Raising a lower bound for paired electrons, a few operators at a time: the valence electrons of the cation O=[SH+] with its O–S bond stretched to 3.60 Å

The cation HOS⁺ (SMILES O=[SH+]), with its O–S bond stretched from 1.40 to 3.60 Å. It lies in the xy plane. Bond lengths in Å: S–H 1.45. We keep 12 electrons in 9 localized RHF/cc-pVDZ orbitals, and freeze the other 12. Filled in the mean field: 1 = s(O), 2 = s(S), 3 = σ(S–H), 4 = p′(O), 5 = p(O), 6 = pz(S). Empty: 7 = p(S), 8 = pz(O), 9 = σ*(S–H).

We keep only the states in which every orbital is empty or holds a pair (seniority zero), so that each orbital is a pseudospin. Let b_p remove the pair from orbital p, and n_p = b_p†b_p. Operators on different orbitals commute, b_p b_p = 0 and b_p b_p† = 1 − n_p. Then H = Σ ε_p n_p + Σ_(p<q) [V_pq n_p n_q + K_pq (b_p†b_q + b_q†b_p)], where ε is the energy of a pair, V the repulsion of two pairs and K the exchange integral. It is defined by these rounded values, in millihartree, and any others are zero.
ε1 = −10879, ε2 = −7881, ε3 = −7347, ε4 = −9544, ε5 = −9560, ε6 = −7061, ε7 = −7107, ε8 = −9530, ε9 = −5838
V12 = 602, V13 = 543, V14 = 2779, V15 = 2759, V16 = 578, V17 = 625, V18 = 2774, V19 = 534, V23 = 1476, V24 = 596, V25 = 612, V26 = 1754, V27 = 1720, V28 = 594, V29 = 1381, V34 = 538, V35 = 552, V36 = 1595, V37 = 1550, V38 = 538, V39 = 1873, V45 = 2799, V46 = 572, V47 = 617, V48 = 2813, V49 = 529, V56 = 587, V57 = 632, V58 = 2793, V59 = 541, V67 = 1675, V68 = 571, V69 = 1451, V78 = 617, V79 = 1415, V89 = 529
K14 = 158, K15 = 157, K17 = 1, K18 = 156, K23 = 25, K26 = 98, K27 = 95, K29 = 42, K36 = 29, K37 = 25, K39 = 131, K45 = 40, K48 = 40, K57 = 4, K58 = 40, K67 = 27, K69 = 18, K79 = 17

E₀ is the lowest energy of this H for 6 pairs. Leaving out states can only raise the energy, so a lower bound for this H is not one for the whole active space. ⟨H⟩ is linear in the moments, the expectation values of normal-ordered products. As H is real, we can take the state to be real, so that a product and its adjoint have the same moment. Minimizing ⟨H⟩ over all values of the moments that meet a chosen set of necessary conditions is a semidefinite program, and gives a lower bound (the moment or sum-of-squares hierarchy, or bootstrap).

The conditions that we impose are:
- Products of occupations have the moments of some probability distribution over determinants with 6 pairs. Any other moment has the box bounds ±0.5.
- The square O†O has ⟨O†O⟩ ≥ 0 for every real combination O of the operators in a chosen basis, so that their moment matrix ⟨A†B⟩ is positive semidefinite. The basis can hold products of b, b† and n on up to two orbitals. The matrix has a block for each change in the number of pairs: b (with nb), b† (with nb†), b†b (with 1, n and nn), bb and b†b†. A moment enters the program when it first appears in H or in a condition, so a larger basis can bring new unknowns. So we test a candidate on the known part of its matrix, leaving out the operators whose products with it are new moments.

This H is small enough to diagonalize, so we do that first. To make a trial state, we take the main kets of the exact lowest state, and optimize and round their amplitudes. This trial state, which we don't normalize, gives an upper bound. Its kets list the orbitals that hold a pair.
ψ = 10|1 2 3 4 5 6⟩ − 10|1 2 3 5 6 8⟩ − 8|1 2 3 4 5 7⟩ + 8|1 2 3 5 7 8⟩ − |1 2 4 5 6 9⟩ + |1 2 4 5 7 9⟩ + |1 2 5 6 8 9⟩ − |1 2 5 7 8 9⟩
Its energy is U ≈ −34004.858, and its correlation energy, counted from its first ket, is 75. The orbitals hold 2.00, 2.00, 1.98, 1.00, 2.00, 1.22, 0.78, 1.00 and 0.02 electrons. By the gap we mean U minus the lower bound, and by a gain or loss a rise or fall of the lower bound. We also use E₀ to judge our progress and decide when to stop.

We start with an empty basis. The bound is then −35033.

At each step we look for single operators or small groups that would rule out the current minimizer, and shortlist them, mainly by cheap estimates that use ψ. We try each candidate by solving again, and keep the one that raises the bound most per operator. Those that we show or work through are picked afterwards: the winner, and a sample that favours large gains and violations. Choices are made before rounding, and ties or very near ties are broken arbitrarily. Gains, losses and computed bounds follow from the rounded gaps, so a very small gain or loss shows as zero. Moments, matrix entries, weights and other diagnostics are each rounded from unrounded values, so they can disagree in the last digits, or show as zero when small. Numbers are computed in floating point unless they are called proved. Proved bounds are rounded outwards, and the windows between them come from the printed numbers, as do percentages. By the minimizer we mean the optimal moments, taken near their analytic centre if they aren't unique.

The dual solution is a certificate: it writes ⟨H⟩ as the bound plus nonnegative terms, such as weighted squares. A term's slack is its value in ψ, so the slacks add up to the gap and show where the bound, or ψ, falls short. In a tight certificate, an operator's square can therefore have a large weight only if the operator nearly annihilates ψ. A certificate's split into squares isn't unique, so squares that we quote in different places can come from different splits.

Step 1. The gap is 1028. We try 14 candidates, and show 11.
(a) The minimizer has ⟨b1†b4⟩ = −0.5 (0.00 in ψ; coefficient 316 in ⟨H⟩, counting every term with this moment), ⟨n1⟩ = 1, ⟨n4⟩ = 0.5 and ⟨n1n4⟩ = 0.5. For O = n4b1† + 0.6 n1b4†,
⟨O†O⟩ = [⟨n4⟩ − ⟨n1n4⟩] + 0.36[⟨n1⟩ − ⟨n1n4⟩] + 1.2⟨b1†b4⟩ = 0.00 + 0.18 − 0.60 = −0.42, against 0.18 in ψ.
Adding n1b4† and n4b1† would constrain ⟨b1†b4⟩, whose box-bound term has slack 158. They gain 140.
(b) The minimizer has ⟨b1†b5⟩ = −0.5 (0.00 in ψ; coefficient 314 in ⟨H⟩) and ⟨n5⟩ = 1. For O = b1† + b5†,
⟨O†O⟩ = [1 − ⟨n1⟩] + [1 − ⟨n5⟩] + 2⟨b1†b5⟩ = 0.00 + 0.00 − 1.00 = −1.00, against 0 in ψ.
Adding b1† and b5† would constrain ⟨b1†b5⟩, whose box-bound term has slack 157. They gain 150.
(c) The minimizer has ⟨b2†b3⟩ = −0.5 (0.00 in ψ; coefficient 50 in ⟨H⟩), ⟨b2†b6⟩ = −0.5 (0.00 in ψ; coefficient 196 in ⟨H⟩), ⟨b3†b6⟩ = −0.5 (0.00 in ψ; coefficient 58 in ⟨H⟩), ⟨n2⟩ = 1, ⟨n3⟩ = 1 and ⟨n6⟩ = 1. For O = b2† + b3† + b6†,
⟨O†O⟩ = [1 − ⟨n2⟩] + [1 − ⟨n3⟩] + [1 − ⟨n6⟩] + 2⟨b2†b3⟩ + 2⟨b2†b6⟩ + 2⟨b3†b6⟩ = 0.00 + 0.00 + 0.00 − 1.00 − 1.00 − 1.00 = −3.00, against 0.40 in ψ.
Adding b2†, b3† and b6† would constrain ⟨b2†b6⟩, ⟨b3†b6⟩ and ⟨b2†b3⟩, whose box-bound terms have slack 98 + 29 + 25 = 152. They gain 151.
Gains from other candidates: the constant and b1†b4 → 140; b3 and b9 → 114; b1† and n1b4† → 140; b1† and n1b5† → 150; b2†, b6† and b7† → 198; b4† and n4b1† → 140; b5† and n5b1† → 150; n1b5† and n5b1† → 150.
We keep b1† and b5†.

Step 2. The gap is 878. We try 14 candidates, and show 8.
Terms with most slack, taking at most one from each block: 316(0.5 + ⟨b1†b4⟩) has 158; 312(0.5 + ⟨b1†b8⟩) has 156; 262(0.5 + ⟨b3†b9⟩) has 103.
(a) The minimizer has ⟨b1†b4⟩ = −0.5 (0.00 in ψ; coefficient 316 in ⟨H⟩), ⟨b1†b8⟩ = −0.5 (0.00 in ψ; coefficient 312 in ⟨H⟩), ⟨n4⟩ = 1 (0.50 in ψ), ⟨n1⟩ = 0.99, ⟨n8⟩ = 1 and ⟨b4†b8⟩ = −0.5. For O = b1† + b4† + b8†,
⟨O†O⟩ = [1 − ⟨n1⟩] + [1 − ⟨n4⟩] + [1 − ⟨n8⟩] + 2⟨b1†b4⟩ + 2⟨b1†b8⟩ + 2⟨b4†b8⟩ = 0.01 + 0.00 + 0.00 − 1.00 − 1.00 − 1.00 = −2.99, against 0 in ψ.
Adding b4† and b8† would constrain ⟨b1†b4⟩, ⟨b1†b8⟩, ⟨b4†b5⟩ and ⟨b5†b8⟩, whose box-bound terms have slack 158 + 156 + 40 + 40 = 394. They gain 401, and separately they gain 170 and 168.
(b) For O = b1† + b4†,
⟨O†O⟩ = [1 − ⟨n1⟩] + [1 − ⟨n4⟩] + 2⟨b1†b4⟩ = 0.01 + 0.00 − 1.00 = −0.99, against 0.50 in ψ.
Adding b4† would constrain ⟨b1†b4⟩ and ⟨b4†b5⟩, whose box-bound terms have slack 158 + 40 = 198. It gains 170.
(c) The minimizer has ⟨n1n4⟩ = 0.99 (0.50 in ψ). For O = b1†b4 + 0.4,
⟨O†O⟩ = [⟨n4⟩ − ⟨n1n4⟩] + 0.16 + 0.8⟨b1†b4⟩ = 0.01 + 0.16 − 0.40 = −0.23, against 0.16 in ψ.
Adding the constant and b1†b4 would constrain ⟨b1†b4⟩, whose box-bound term has slack 158. They gain 106.
Gains from other candidates: b8† → 168; n1b4† → 135; n1b7† → 1; n1b8† → 133; n5b7† → 2.
We keep b4† and b8†.

Step 3. The gap is 477. We try 12 candidates, and show 11.
Terms with most slack: 262(0.5 + ⟨b3†b9⟩) has 103; 196(0.5 + ⟨b2†b6⟩) has 98.
(a) The minimizer has ⟨b3†b9⟩ = −0.5 (−0.11 in ψ; coefficient 262 in ⟨H⟩), ⟨n3⟩ = 1, ⟨n9⟩ = 0 and ⟨n3n9⟩ = 0. For O = b3†b9 + 0.4 n3,
⟨O†O⟩ = [⟨n9⟩ − ⟨n3n9⟩] + 0.16⟨n3⟩ + 0.8⟨b3†b9⟩ = 0.00 + 0.16 − 0.40 = −0.24, against 0.083 in ψ.
Adding n3 and b3†b9 would constrain ⟨b3†b9⟩, whose box-bound term has slack 103. They gain 117.
(b) The minimizer has ⟨b2†b6⟩ = −0.5 (0.00 in ψ; coefficient 196 in ⟨H⟩), ⟨b2†b7⟩ = −0.5 (0.00 in ψ; coefficient 190 in ⟨H⟩), ⟨n6⟩ = 1 (0.61 in ψ), ⟨n2⟩ = 1, ⟨n7⟩ = 0 and ⟨b6†b7⟩ = −0.5. For O = b2† + b6† + 0.6 b7†,
⟨O†O⟩ = [1 − ⟨n2⟩] + [1 − ⟨n6⟩] + 0.36[1 − ⟨n7⟩] + 2⟨b2†b6⟩ + 1.2⟨b2†b7⟩ + 1.2⟨b6†b7⟩ = 0.00 + 0.00 + 0.36 − 1.00 − 0.60 − 0.60 = −1.84, against 0.03 in ψ.
Adding b2†, b6† and b7† would bring in 10 new moments, and constrain ⟨b2†b6⟩, ⟨b2†b7⟩, ⟨b5†b7⟩, ⟨b1†b7⟩ and ⟨b6†b7⟩, whose box-bound terms have slack 98 + 95 + 4 + 1 + 1 = 199. They gain 202, and separately they gain 0, 0 and 3.
(c) The minimizer has ⟨b5†b7⟩ = −0.5 (0.00 in ψ; coefficient 8 in ⟨H⟩) and ⟨n5⟩ = 1. For O = b5† + 0.4 b7†,
⟨O†O⟩ = [1 − ⟨n5⟩] + 0.16[1 − ⟨n7⟩] + 0.8⟨b5†b7⟩ = 0.00 + 0.16 − 0.40 = −0.24, against 0.10 in ψ.
Adding b7† would bring in the new moments ⟨b4†b7⟩ and ⟨b7†b8⟩, and constrain ⟨b5†b7⟩ and ⟨b1†b7⟩, whose box-bound terms have slack 4 + 1 = 5. It gains 3.
Gains from other candidates: b3 and b9 → 114; b2†, b3† and b6† → 152; b3†, b6† and b7† → 63; b3† and b9† → 110; b3† and n3b9† → 110; b9† and n9b3† → 117; n3b9† and n9b3† → 117; n5b7† → 3.
We keep b2†, b6† and b7†.

In tables, O combines the new operators, and perhaps some already in the basis, so that its square has a negative average at the minimizer.

Step 4. The gap is 275.1. We try 22 candidates, and show 9.
Terms with most slack: 262(0.5 + ⟨b3†b9⟩) has 103; 84(0.5 + ⟨b2†b9⟩) has 42; 58(0.5 + ⟨b3†b6⟩) has 29.
The off-diagonal moments that lower the minimizer's energy most, relative to ψ, are ⟨b3†b9⟩ = −0.5 (−0.11 in ψ; coefficient 262 in ⟨H⟩), ⟨b2†b9⟩ = −0.5 (0.00 in ψ; coefficient 84 in ⟨H⟩) and ⟨b3†b6⟩ = −0.5 (0.00 in ψ; coefficient 58 in ⟨H⟩).
The minimizer has ⟨b3†b6⟩ = −0.5 (0.00 in ψ; coefficient 58 in ⟨H⟩), ⟨n6⟩ = 0.68 and ⟨n3n6⟩ = 0.68. For O = n6b3† + 0.7 b6†,
⟨O†O⟩ = [⟨n6⟩ − ⟨n3n6⟩] + 0.49[1 − ⟨n6⟩] + 1.4⟨b3†b6⟩ = 0.00 + 0.16 − 0.70 = −0.54, against 0.20 in ψ.
Adding n6b3† would bring in 6 new moments, and constrain ⟨b3†b6⟩, whose box-bound term has slack 29. It gains 28.7.
Other candidates:
add | O | ⟨O†O⟩ | in ψ | gain
n3, b3†b9 | b3†b9 + 0.4 n3 | −0.24 | 0.083 | 117.3
b3, b9 | b9 + 0.4 b3 | −0.24 | 0.083 | 113.1
b3† | b2† + b3† | −1.0 | 0.01 | 79.0
b9† | b6† + 0.8 b7† + 0.6 b9† | −0.71 | 0.36 | 64.2
n2b3† | b2† + n2b3† | −1.0 | 0.01 | 25.0
n2b9† | b2† + 0.4 n2b9† | −0.24 | 0.16 | 37.6
n3b9†, n9b3† | n9b3† + 0.4 n3b9† | −0.24 | 0.083 | 117.3
n6b8† | n6b8† − 0.4 b6† | −0.079 | 0.37 | 0.0
We keep b3†.

Step 5. The gap is 196.1. We try 20 candidates, and show 7.
Terms with most slack: 262(0.5 + ⟨b3†b9⟩) has 103; 84(0.5 + ⟨b2†b9⟩) has 42.
(a) The minimizer has ⟨b4†b7⟩ = 0.5 (0.00 in ψ; coefficient 0 in ⟨H⟩), ⟨n7⟩ = 0.31 and ⟨n4n7⟩ = 0.31. For O = n7b4† − 0.5 b7†,
⟨O†O⟩ = [⟨n7⟩ − ⟨n4n7⟩] + 0.25[1 − ⟨n7⟩] − ⟨b4†b7⟩ = 0.00 + 0.17 − 0.50 = −0.33, against 0.35 in ψ.
Adding n7b4† would bring in 6 new moments. It gains 0.0. The new minimizer satisfies this square mainly by moving ⟨b4†b7⟩ from 0.5 to 0.00.
(b) The minimizer has ⟨b2†b9⟩ = −0.5 (0.00 in ψ; coefficient 84 in ⟨H⟩), ⟨b3†b9⟩ = −0.5 (−0.11 in ψ; coefficient 262 in ⟨H⟩), ⟨n2⟩ = 1.00, ⟨n3⟩ = 1.00, ⟨n9⟩ = 0 and ⟨b2†b3⟩ = 0.00. For O = b2† + b3† + 0.7 b9†,
⟨O†O⟩ = [1 − ⟨n2⟩] + [1 − ⟨n3⟩] + 0.49[1 − ⟨n9⟩] + 2⟨b2†b3⟩ + 1.4⟨b2†b9⟩ + 1.4⟨b3†b9⟩ = 0.00 + 0.00 + 0.49 + 0.00 − 0.70 − 0.70 = −0.91, against 0.34 in ψ.
Adding b9† would bring in 4 new moments, and constrain ⟨b3†b9⟩, ⟨b2†b9⟩, ⟨b6†b9⟩ and ⟨b7†b9⟩, whose box-bound terms have slack 103 + 42 + 18 + 17 = 180. It gains 179.2.
Gains from other candidates: the constant, b6†b9 and b9†b3 → 17.7; n3 and b3†b9 → 116.1; b9†b3 and n9 → 113.4; b3 and b9 → 113.1; n6b9† → 1.2.
We keep b9†. To see why b3† and b9† go together, note that b3†|1 2 4 5 6 9⟩ = b9†|1 2 3 4 5 6⟩. These kets have amplitudes −1 and 10 in ψ, so they cancel in b3† + 0.1 b9†. Its square averages to 0.00024 in ψ, against 0.012 for b3† alone. The new certificate has b9† in the square of b3† + 0.32 b2† + 0.2 b9† + 0.14 b6† + …, with weight 659, and its cross terms with b9† supply all of the coefficient 262 of ⟨b3†b9⟩ in ⟨H⟩.

If a square averages to −v at the minimizer, forcing it up to zero should raise the bound by about kv²/2, where k is its stiffness. A new operator often gains more than that, since it allows other squares too. One extra solve gives the stiffness of every square: 1/k = gᵀ(∇²Φ)⁻¹g, where g is the gradient of that average with respect to the independent moments, and Φ = −μ Σ log det is the interior-point solver's barrier, summed over the blocks and scalar inequalities, at the central path's point with μ = gap/200. These estimates can be a poor guide, so we leave them out at steps where box bounds account for much of the gap, and out of a step's table, or its set of worked examples, if that has an estimate far above the gap.

Step 6. The gap is 16.90. We try 23 candidates, and show 10.
Terms with most slack: the square of b3† + 0.95 b2† + 0.36 b6† + 0.29 b9† + … with weight 227 has 7.2; 5.5(0.5 + ⟨b7†b9⟩) has 2.7.
(a) The minimizer has ⟨n9⟩ = 0 (0.012 in ψ), ⟨b3†b9⟩ = −0.142 (−0.108 in ψ; coefficient 262 in ⟨H⟩) and ⟨n3n9⟩ = 0. For O = n9b3† + 0.1 b9†,
⟨O†O⟩ = [⟨n9⟩ − ⟨n3n9⟩] + 0.01[1 − ⟨n9⟩] + 0.2⟨b3†b9⟩ = 0.0000 + 0.0100 − 0.0284 = −0.0184, against 0.0002 in ψ.
Adding n9b3† would bring in 7 new moments, and give the enlarged matrix the lowest eigenvalue −0.031, whose eigenvector's square has stiffness 8400, which suggests a gain of 4.0. It gains 5.60.
(b) The minimizer has ⟨b4†b7⟩ = 0.5 (0.00 in ψ; coefficient 0 in ⟨H⟩), ⟨n4⟩ = 0.41, ⟨n7⟩ = 0.25 and ⟨n4n7⟩ = 0.25. For O = n7b4† − 0.9 n4b7†,
⟨O†O⟩ = [⟨n7⟩ − ⟨n4n7⟩] + 0.81[⟨n4⟩ − ⟨n4n7⟩] − 1.8⟨b4†b7⟩ = 0.00 + 0.13 − 0.90 = −0.77, against 0.44 in ψ.
Adding n4b7† and n7b4† would bring in 14 new moments, and give eigenvalue −0.65 and stiffness 0.73, so we expect 0.15. They gain 0.01. The new minimizer satisfies this square mainly by moving ⟨b4†b7⟩ from 0.5 to 0.00.
(c) The minimizer has ⟨b7†b9⟩ = −0.5 (0.00 in ψ; coefficient 34 in ⟨H⟩) and ⟨n7n9⟩ = 0. For O = n9b7† + 0.4 b9†,
⟨O†O⟩ = [⟨n9⟩ − ⟨n7n9⟩] + 0.16[1 − ⟨n9⟩] + 0.8⟨b7†b9⟩ = 0.00 + 0.16 − 0.40 = −0.24, against 0.16 in ψ.
Adding n9b7† would bring in 7 new moments, and give eigenvalue −0.25 and stiffness 400, so we expect 13. It gains 2.72.
Gains from other candidates: n7 and b7†b9 → 2.73; b6, b7 and b9 → 6.31; b7 and b9 → 2.73; n5b3† → 0.01; n7b4† → 0.01; n7b5† → 0.07; n8b6† → 0.00.
We keep n9b3†. Note that n9b3†|1 2 4 5 6 9⟩ = b9†|1 2 3 4 5 6⟩. These kets have amplitudes −1 and 10 in ψ, so they cancel in n9b3† + 0.1 b9†. Its square averages to 0.00024 in ψ, against 0.012 for n9b3† alone. The new certificate has n9b3† in the square of n9b3† + 0.09 b9†, with weight 434, and its cross terms with n9b3† supply 80 of the coefficient 262 of ⟨b3†b9⟩ in ⟨H⟩.

Step 7. The gap is 11.30. We try 23 candidates, and show 8.
Terms with most slack: the square of b2† + 0.39 b6† + 0.29 b7† − 0.21 n9b3† + … with weight 217 has 6.6; 6.0(0.5 + ⟨b7†b9⟩) has 3.0.
(a) The minimizer has ⟨b7†b9⟩ = −0.5 (0.00 in ψ; coefficient 34 in ⟨H⟩), ⟨n7⟩ = 0.24 and ⟨n9⟩ = 0.01. For O = b9 + 0.8 b7,
⟨O†O⟩ = ⟨n9⟩ + 0.64⟨n7⟩ + 1.6⟨b7†b9⟩ = 0.01 + 0.15 − 0.80 = −0.64, against 0.26 in ψ.
Adding b7 and b9 gains 2.62.
(b) The minimizer has ⟨b4†b7⟩ = 0.5 (0.00 in ψ; coefficient 0 in ⟨H⟩), ⟨n4⟩ = 0.41 and ⟨n4n7⟩ = 0.24. For O = n7b4† − 0.8 n4b7†,
⟨O†O⟩ = [⟨n7⟩ − ⟨n4n7⟩] + 0.64[⟨n4⟩ − ⟨n4n7⟩] − 1.6⟨b4†b7⟩ = 0.00 + 0.11 − 0.80 = −0.69, against 0.39 in ψ.
Adding n4b7† and n7b4† would bring in 16 new moments. They gain 0.01. The new minimizer satisfies this square mainly by moving ⟨b4†b7⟩ from 0.5 to 0.00.
(c) The minimizer has ⟨n7n9⟩ = 0.00. For O = n9b7† + 0.4 b9†,
⟨O†O⟩ = [⟨n9⟩ − ⟨n7n9⟩] + 0.16[1 − ⟨n9⟩] + 0.8⟨b7†b9⟩ = 0.01 + 0.16 − 0.40 = −0.23, against 0.16 in ψ.
Adding n9b7† would bring in 6 new moments. It gains 2.45.
Gains from other candidates: n7 and b7†b9 → 2.64; b6, b7 and b9 → 6.93; n7b4† → 0.01; n8b6† → 0.00; n7b9† → 0.33.
We keep n9b7†.

Step 8. The gap is 8.85. We try 18 candidates, and show 8.
add | lowest eigenvector of the enlarged matrix | eigenvalue −v | eigenvector's square in ψ | k | kv²/2 | gain
b3†b9, b6†b9 | 0.7 b6†b9 − 0.7 b3†b9 | −0.033 | 0.0087 | 4700 | 2.6 | 2.65
b9†b6, b9†b7, n9 | 0.8 n9 + 0.5 b9†b6 + 0.4 b9†b7 | −0.29 | 0.032 | 83 | 3.5 | 4.48
n9b3, n9b6 | 0.7 n9b3 − 0.7 n9b6 | −0.033 | 0.0026 | 4400 | 2.4 | 3.21
n7b3† | 0.7 n7b3† − 0.6 n9b7† + 0.2 n9b3† + 0.2 b3† + … | −0.0067 | 0.011 | 12000 | 0.27 | 0.28
n4b7† | 0.9 n4b7† − 0.4 b4† + 0.04 b7† + 0.04 n9b7† | −0.026 | 0.36 | 1.6 | <0.01 | 0.00
n7b4† | 0.9 n7b4† − 0.4 b7† + 0.1 b4† + … | −0.093 | 0.31 | 2.8 | 0.01 | 0.00
n7b5† | 0.8 n7b5† + 0.5 b5† + 0.4 b7† + … | −0.10 | 0.092 | 26 | 0.13 | 0.07
n9b6† | 0.8 n9b6† + 0.4 b9† + 0.4 b6† + 0.2 b7† + … | −0.18 | 0.18 | 65 | 1.1 | 2.65
We keep n9b6†.

Step 9. The gap is 6.20. We try 22 candidates, and show 11.
(a) The minimizer has ⟨n9b3†b7⟩ = 0.009 (0.000 in ψ; coefficient 0 in ⟨H⟩), ⟨n9b3†b6⟩ = 0.008 (0.000 in ψ; coefficient 0 in ⟨H⟩), ⟨n3n9⟩ = 0, ⟨n6n9⟩ = 0.01, ⟨n7n9⟩ = 0.005 and ⟨n9b6†b7⟩ = 0.006. For O = b3b9 − 0.6 b7b9 − 0.3 b6b9,
⟨O†O⟩ = ⟨n3n9⟩ + 0.36⟨n7n9⟩ + 0.09⟨n6n9⟩ − 1.2⟨n9b3†b7⟩ − 0.6⟨n9b3†b6⟩ + 0.36⟨n9b6†b7⟩ = 0.0000 + 0.0018 + 0.0009 − 0.0108 − 0.0048 + 0.0022 = −0.0107, against 0.0005 in ψ.
Adding b3b9, b6b9 and b7b9 would give eigenvalue −0.0074 and stiffness 61000, so we expect 1.7. They gain 2.34.
(b) The minimizer has ⟨n3n7⟩ = 0.3089 (0.39 in ψ), ⟨n9b3†b7⟩ = 0.0088 (0.000 in ψ; coefficient 0 in ⟨H⟩), ⟨n3⟩ = 0.9884, ⟨n7⟩ = 0.314, ⟨n9⟩ = 0.0116, ⟨n3n9⟩ = 0, ⟨n7n9⟩ = 0.0049 and ⟨n3n7n9⟩ = 0. For O = n9b7† − 0.6 b7† + 0.6 n3b7† − 0.6 n9b3†,
⟨O†O⟩ = [⟨n9⟩ − ⟨n7n9⟩] + 0.36[1 − ⟨n7⟩] + 0.36[⟨n3⟩ − ⟨n3n7⟩] + 0.36[⟨n9⟩ − ⟨n3n9⟩] − 1.2[⟨n9⟩ − ⟨n7n9⟩] + 1.2[⟨n3n9⟩ − ⟨n3n7n9⟩] − 1.2⟨n9b3†b7⟩ − 0.72[⟨n3⟩ − ⟨n3n7⟩] = 0.5025 (diagonal) − 0.5078 (cross terms) = −0.0053, against 0.0053 in ψ.
Adding n3b7† would bring in 8 new moments, and give eigenvalue −0.0029 and stiffness 120000, so we expect 0.50. It gains 0.73.
Gains from other candidates: n7 and b7†b9 → 0.52; n9b3 and n9b7 → 0.73; n9b2† → 0.05; n6b3† → 0.16; n4b7† and n7b4† → 0.01; n7b4† → 0.01; n9b5† → 0.00; n6b8† → 0.00; n6b9† → 0.19.
We keep b3b9, b6b9 and b7b9.

Step 10. The gap is 3.86. We try 24 candidates, and show 9.
Slack in each block or other part of the certificate, leaving out any that rounds to zero: determinants 0.20, b† 3.66.
Terms with most slack: the square of b2† − 0.17 n9b3† + 0.11 b7† + 0.09 b6† + … with weight 684 has 2.3.
(a) The minimizer has ⟨b4†b7⟩ = 0.5 (0.00 in ψ; coefficient 0 in ⟨H⟩), ⟨n7⟩ = 0.31 and ⟨n4n7⟩ = 0.31. For O = n7b4† − 0.5 b7†,
⟨O†O⟩ = [⟨n7⟩ − ⟨n4n7⟩] + 0.25[1 − ⟨n7⟩] − ⟨b4†b7⟩ = 0.00 + 0.17 − 0.50 = −0.33, against 0.35 in ψ.
Adding n7b4† would bring in 9 new moments, and give eigenvalue −0.33 and stiffness 0.63, so we expect 0.03. It gains 0.01. The new minimizer satisfies this square mainly by moving ⟨b4†b7⟩ from 0.5 to 0.00.
(b) The minimizer has ⟨n2n9⟩ = 0.007 (0.012 in ψ) and ⟨b2†b6⟩ = 0.017 (0.000 in ψ; coefficient 196 in ⟨H⟩). For A = b2†, B = n9b2† and C = b6†,
⟨A†A⟩ = 1 − ⟨n2⟩ = 0.0031
⟨A†B⟩ = ⟨n9⟩ − ⟨n2n9⟩ = 0.00314, ⟨B†B⟩ = ⟨n9⟩ − ⟨n2n9⟩ = 0.0031
⟨A†C⟩ = ⟨b2†b6⟩ = 0.0172, ⟨B†C⟩ = ⟨n9b2†b6⟩ = 0.000, ⟨C†C⟩ = 1 − ⟨n6⟩ = 0.30
So O = A − 0.9B − 0.06C has ⟨O†O⟩ = −0.0010, against 0.0014 in ψ.
Adding n9b2† would bring in 4 new moments, and give eigenvalue −0.00058 and stiffness 200000, so we expect 0.03. It gains 0.04.
(c) The minimizer has ⟨n2n9⟩ = 0.007 (0.012 in ψ) and ⟨b2†b6⟩ = 0.017 (0.000 in ψ; coefficient 196 in ⟨H⟩). For A = b2†b9† and B = b6†b9†,
⟨A†A⟩ = 1 − ⟨n2⟩ − ⟨n9⟩ + ⟨n2n9⟩ = 0
⟨A†B⟩ = ⟨b2†b6⟩ − ⟨n9b2†b6⟩ = 0.017, ⟨B†B⟩ = 1 − ⟨n6⟩ − ⟨n9⟩ + ⟨n6n9⟩ = 0.30
So O = A − 0.06B has ⟨O†O⟩ = −0.0010, against 0.0014 in ψ.
Adding b2†b9† and b6†b9† would give eigenvalue −0.00094 and stiffness 79000, so we expect 0.03. They gain 0.04.
Gains from other candidates: the constant and b5†b7 → 0.06; n5 and b5†b7 → 0.07; n4b7† and n7b4† → 0.01; n7b5† → 0.09; b2b9 → 0.97; b4b9 → 0.00.
We keep b2b9. The new certificate has b2b9 in the square of b3b9 − 0.21 b2b9 − 0.13 b7b9 − 0.13 b6b9, with weight 918.

Step 11. The gap is 2.894. We try 41 candidates, and show 9.
add | eigenvector | −v | in ψ | k | kv²/2 | gain
n4, b4†b7, n2n7 | 0.8 b4†b7 − 0.6 n4 + 0.3 n2n7 | −0.38 | 0.25 | 0.58 | 0.042 | 0.003
n4, b4†b7, n4n7 | 0.8 b4†b7 − 0.6 n4 + 0.3 n4n7 | −0.38 | 0.24 | 0.58 | 0.042 | 0.003
n5, b5†b7 | b5†b7 + 0.2 n5 | −0.065 | 0.062 | 56 | 0.12 | 0.064
n4b7† | 0.8 n4b7† − 0.6 b4† + 0.2 b7† + … | −0.26 | 0.50 | 0.31 | 0.010 | 0.001
n4b7†, n7b4† | 0.7 n7b4† − 0.6 n4b7† + 0.4 b4† − 0.3 b7† + … | −0.70 | 0.52 | 0.15 | 0.037 | 0.003
n5b7† | 0.9 b5† + 0.3 n5b7† + 0.04 b7† + … | −0.012 | 0.090 | 750 | 0.054 | 0.084
n7b5† | 0.8 n7b5† + 0.5 b5† + 0.4 b7† + … | −0.12 | 0.092 | 25 | 0.18 | 0.084
n8b6† | 0.9 n8b6† − 0.4 b8† + 0.2 b6† − 0.03 n9b6† | −0.072 | 0.31 | 1.4 | 0.004 | 0.001
b4b9 | 0.7 b7b9 − 0.7 b4b9 − 0.09 b3b9 + 0.04 b6b9 | −0.0083 | 0.0056 | 9.1 | <0.001 | 0.000
We keep n5b7†.

Step 12. The gap is 2.810. We try 44 candidates, and show 5.
Slack by part: determinants 0.20, b† 2.11, bb 0.50.
Gains from some candidates: n4, b4†b7 and n4n7 → 0.002; b4†b7 and n4n5 → 0.002; n4b7† and n7b4† → 0.002; n7b4† → 0.002; n6b5† → 0.022.
A larger group can help where its members can't. So when progress is slow, we may also add many of a block's operators at once, and repeatedly drop those that the certificate needs least. Of the groups along the way that are small enough for one step (never over 14) and keep over 15% of the gain that the pruning starts with, we take the one that gains most per operator. Blocks that lack fewer than four operators are left out. A dash means that the operators added gain too little to be worth pruning, or that pruning left no such group. In blocks b†b, b and b† the pruning starts from only 40 of the missing operators.
block | missing operators | group left by pruning | its gain | per operator
b† | 68 | n6b5†, n7b5† | 0.693 | 0.347
We also try blocks b†b, b, bb and b†b†, but get no group there.
We keep n6b5† and n7b5†.

Step 13. The gap is 2.117. We try 48 candidates, and show 7.
Terms with most slack: the square of b2† + 0.13 n9b3† + 0.1 n6b5† + 0.07 n7b5† + … with weight 573 has 0.7; the square of b3b9 − 0.22 b2b9 − 0.14 b6b9 − 0.13 b7b9 with weight 915 has 0.5; 1.0⟨n1n2n3n5n7n8⟩ has 0.19.
add | eigenvector | −v | in ψ | k | kv²/2 | gain
n3b2† | 0.9 n3b2† + 0.3 b2† − 0.3 b3† + … | −0.00064 | 0.00079 | 49000 | 0.010 | 0.017
n5b2† | 0.8 n5b2† + 0.4 b2† − 0.2 b5† − 0.1 n7b5† + … | −0.0015 | 0.00052 | 11000 | 0.012 | 0.063
n6b3† | 0.7 b5† + 0.5 n6b3† − 0.3 b3† − 0.3 n9b3† + … | −0.00090 | 0.0028 | 1300 | 0.001 | 0.001
n4b7†, n7b4† | 0.7 n7b4† − 0.5 n4b7† + 0.4 b4† − 0.2 b7† + … | −0.71 | 0.62 | 0.11 | 0.028 | 0.003
n7b4† | 0.8 n7b4† + 0.4 b4† − 0.3 b7† − 0.3 n5b7† + … | −0.40 | 0.56 | 0.21 | 0.017 | 0.003
n9b8† | 0.8 n9b8† + 0.4 n9b7† + 0.3 b6† + 0.2 b7† + … | −0.0032 | 0.0052 | 3.3 | <0.001 | 0.000
b8b9 | 0.7 b7b9 + 0.7 b8b9 + 0.2 b3b9 + … | −0.0060 | 0.0060 | 7.5 | <0.001 | 0.000
We keep n5b2†. The new certificate has n5b2† in the square of n5b2† − 0.03 b5† + 0.03 n6b5† + 0.03 n5b7† + …, with weight 92.

Step 14. The gap is 2.054. We try 48 candidates, and show 8.
Slack by part: determinants 0.20, b† 1.30, bb 0.55.
add | eigenvector | −v | in ψ | k | kv²/2 | gain
b4†b7, n4n5 | 0.8 b4†b7 − 0.5 n4n5 | −0.31 | 0.28 | 0.56 | 0.027 | 0.002
b5†b2, b5†b9 | 0.7 b5†b9 + 0.7 b5†b2 | −0.021 | 0 | 520 | 0.11 | 0.045
b7†b4, n4n7, n5n7 | 0.7 b7†b4 − 0.7 n5n7 + 0.3 n4n7 | −0.33 | 0.25 | 0.55 | 0.030 | 0.002
n5b4† | 0.5 b4† − 0.5 n5b4† − 0.4 b7† + 0.4 n5b7† + … | −0.0043 | 0.00032 | 44 | <0.001 | 0.000
n4b7†, n7b4† | 0.7 n7b4† − 0.5 n4b7† + 0.4 b4† − 0.2 b7† + … | −0.72 | 0.62 | 0.10 | 0.026 | 0.003
n7b4† | 0.8 n7b4† + 0.4 b4† − 0.3 b7† − 0.3 n5b7† + … | −0.40 | 0.57 | 0.20 | 0.016 | 0.003
n5b9† | 0.5 n5b9† − 0.5 b9† + 0.5 n9b7† − 0.3 b2† + … | −0.034 | 0.0015 | 17 | 0.010 | 0.053
b2†b5†, b5†b9† | 0.7 b2†b5† + 0.7 b5†b9† | −0.021 | 0 | 560 | 0.12 | 0.053
We keep n5b9†.

Step 15. The gap is 2.001. We try 48 candidates, and show 10.
(a) The minimizer has ⟨b4†b7⟩ = 0.5 (0.00 in ψ; coefficient 0 in ⟨H⟩), ⟨n4⟩ = 0.48, ⟨n7⟩ = 0.33 and ⟨n4n7⟩ = 0.33. For O = b4†b7 − 0.6 n4,
⟨O†O⟩ = [⟨n7⟩ − ⟨n4n7⟩] + 0.36⟨n4⟩ − 1.2⟨b4†b7⟩ = 0.00 + 0.17 − 0.60 = −0.43, against 0.38 in ψ.
Adding n4 and b4†b7 would give eigenvalue −0.31 and stiffness 0.54, so we expect 0.026. They gain 0.002. The new minimizer satisfies this square mainly by moving ⟨b4†b7⟩ from 0.5 to 0.00.
(b) The minimizer has ⟨n5n7⟩ = 0.324 (0.39 in ψ), ⟨n5b7†b9⟩ = −0.023 (0.000 in ψ; coefficient 0 in ⟨H⟩), ⟨n5b6†b9⟩ = −0.024 (0.000 in ψ; coefficient 0 in ⟨H⟩), ⟨n5n6⟩ = 0.67, ⟨n5n9⟩ = 0.010 and ⟨n5b6†b7⟩ = −0.460. For O = b5b9 + 0.9 b5b7 + 0.6 b5b6,
⟨O†O⟩ = ⟨n5n9⟩ + 0.81⟨n5n7⟩ + 0.36⟨n5n6⟩ + 1.8⟨n5b7†b9⟩ + 1.2⟨n5b6†b9⟩ + 1.08⟨n5b6†b7⟩ = 0.010 + 0.262 + 0.241 − 0.041 − 0.029 − 0.497 = −0.054, against 0.021 in ψ.
Adding b5b6, b5b7 and b5b9 would bring in 7 new moments, and give eigenvalue −0.025 and stiffness 360, so we expect 0.11. They gain 0.129, and separately they gain 0.000, 0.000 and 0.000.
Gains from other candidates: n4, b4†b7 and n1n7 → 0.002; b4†b7 and n4n5 → 0.002; n4b7† → 0.001; n4b7† and n7b4† → 0.002; n7b4† → 0.002; n6b8† → 0.001; n9b8† → 0.000; b4b9 → 0.000.
We keep b5b6, b5b7 and b5b9. Note that b5b7|1 2 3 4 5 7⟩ = b5b6|1 2 3 4 5 6⟩. These kets have amplitudes −8 and 10 in ψ, so they cancel in b5b7 + 0.8 b5b6. Its square averages to 0.0002 in ψ, against 0.39 for b5b7 alone. The new certificate has b5b6 in the square of b5b7 + 0.91 b5b9 + 0.7 b5b6, with weight 6.4.

With 24 operators added, the bound is −34006.730 and the gap is 1.872. We stop here, because little is left to gain in this way.

To see which of the first 14 choices still matter, we take each out of the final basis in turn:
operators | gain when added | loss if removed now
b1†, b5† | 150 | 552
b4†, b8† | 401 | 400
b2†, b6†, b7† | 202 | 320
b3† | 79.0 | 79.1
b9† | 179.2 | 193.3
n9b3† | 5.60 | 8.48
n9b7† | 2.45 | 0.116
n9b6† | 2.65 | 0.294
b3b9, b6b9, b7b9 | 2.34 | 1.44
b2b9 | 0.97 | 1.010
n5b7† | 0.084 | 0.140
n6b5†, n7b5† | 0.693 | 0.924
n5b2† | 0.063 | 0.099
n5b9† | 0.053 | 0.181

The sum-of-squares certificate for the conditions that we chose, rounded to rational numbers and verified in exact arithmetic, proves E₀ ≥ −34006.731. These are some of its main squares:
weight | operator | slack
1758 | n9b3† − 0.35 b3† + 0.11 b2† + 0.07 b9† + … | 0.12
1436 | b1† + 0.11 b4† + 0.11 b5† + 0.11 b8† | 0.002
688 | b2† − 0.37 n5b2† + 0.14 b3† + 0.13 b6† + … | 0.15
541 | n5b2† + 0.08 b7† + 0.06 b3† + 0.06 b6† + … | 0.48
447 | b3† + 0.1 b9† + 0.08 b6† + 0.06 b7† + … | 0.08
6.4 | b5b7 + 0.91 b5b9 + 0.7 b5b6 | 0.11

With the trial state, we have proved −34006.731 ≤ E₀ ≤ −34004.858, a window of 1.873, or 2.5% of ψ's correlation energy. Our earlier diagonalization gave E₀ ≈ −34006.272, so the lower bound is off by 0.459 and the upper by 1.414.